5 repelling beads joined by 5 springs

Classical beads a to e move in a plane. Each of the springs ab, bc, cd, ce, de has the energy r²/2, and each of the 10 pairs of beads adds 1/r, r being their distance. Springs can cross. Enclose the lowest energy E₀.

Bounds are rounded outwards (lower ones down, upper ones up), the best c down, and energies in other dimensions up. Gaps come from the printed bounds.

For any w > 0, 1/r ≥ m(w) − wr²/2 with m = (3/2)w^(1/3), and equality at w = 1/r³. Giving each pair a weight w leaves Σ m(w) plus a quadratic form in the positions, with the matrix Ω = L − L(w), where L is the springs' graph Laplacian and L(w) that of the weights. So Ω ⪰ 0 proves E₀ ≥ Σ m(w).

Equal weights. The degrees are 1, 2, 3, 2, 2, and det(λ − L) = λ(λ − 3)(λ³ − 7λ² + 13λ − 5). Its lowest nonzero root, 0.5188, must cover the eigenvalue 5w of L(w), so w = 0.1037 (rounded down) and E₀ ≥ 7.04.

Paths. There are 5, 3, 2 pairs at graph distances D = 1, 2, 3. Try w = c/D³. By Cauchy–Schwarz a pair's r² is at most D times the sum of r² along a shortest path, so it loads each spring there by c/D², shared equally among such paths. The loads, divided by c, are
bc: 1 + 3/4 + 2/9 = 1.9722
ab: 1 + 1/4 + 2/9 = 1.4722
cd ce: 1 + 1/4 + 1/9 = 1.3611
de: 1
Loads up to 1 keep Ω ⪰ 0, so c ≈ 0.5070. The unrounded c gives m ≈ 1.1961, 0.5981, 0.3987 and E₀ ≥ 8.57. Testing Ω directly allows c = 0.6014, for 9.07.

Free weights. E is convex in the Gram matrix of the beads, so its minimum in 4 dimensions is easy to find, and its unrounded distances give the best w, here rounded down.
pairs | D | r | w | m
ab | 1 | 1.126 | 0.7 | 1.33186
bc | 1 | 1.293 | 0.462 | 1.15959
cd ce | 1 | 1.107 | 0.736 | 1.35431
de | 1 | 0.975 | 1.08 | 1.53898
ac | 2 | 2.419 | 0.0706 | 0.61995
bd be | 2 | 2.339 | 0.0781 | 0.64117
ad ae | 3 | 3.448 | 0.0243 | 0.43447
Ω has the diagonal 0.181, 0.682, 0.995, 0.082, 0.082, and exact elimination finds only the positive pivots 0.181, 0.184, 0.005, 0.0008. So E₀ ≥ 9.5102. Weights of 14 digits (<0.01 s) give 9.5133013, and with the best of 150 descents in 2D,
9.5133013 ≤ E₀ ≤ 9.5133014.

Relative to the upper bound, the gap is 26% with equal weights, 9.9% with paths, 4.7% with the best c and under 0.0001% with free weights. The relaxed optimum spans 2 dimensions (numerically), with Σx² = 8.91, 0.475 along its principal axes. In 1D the best found is 9.967.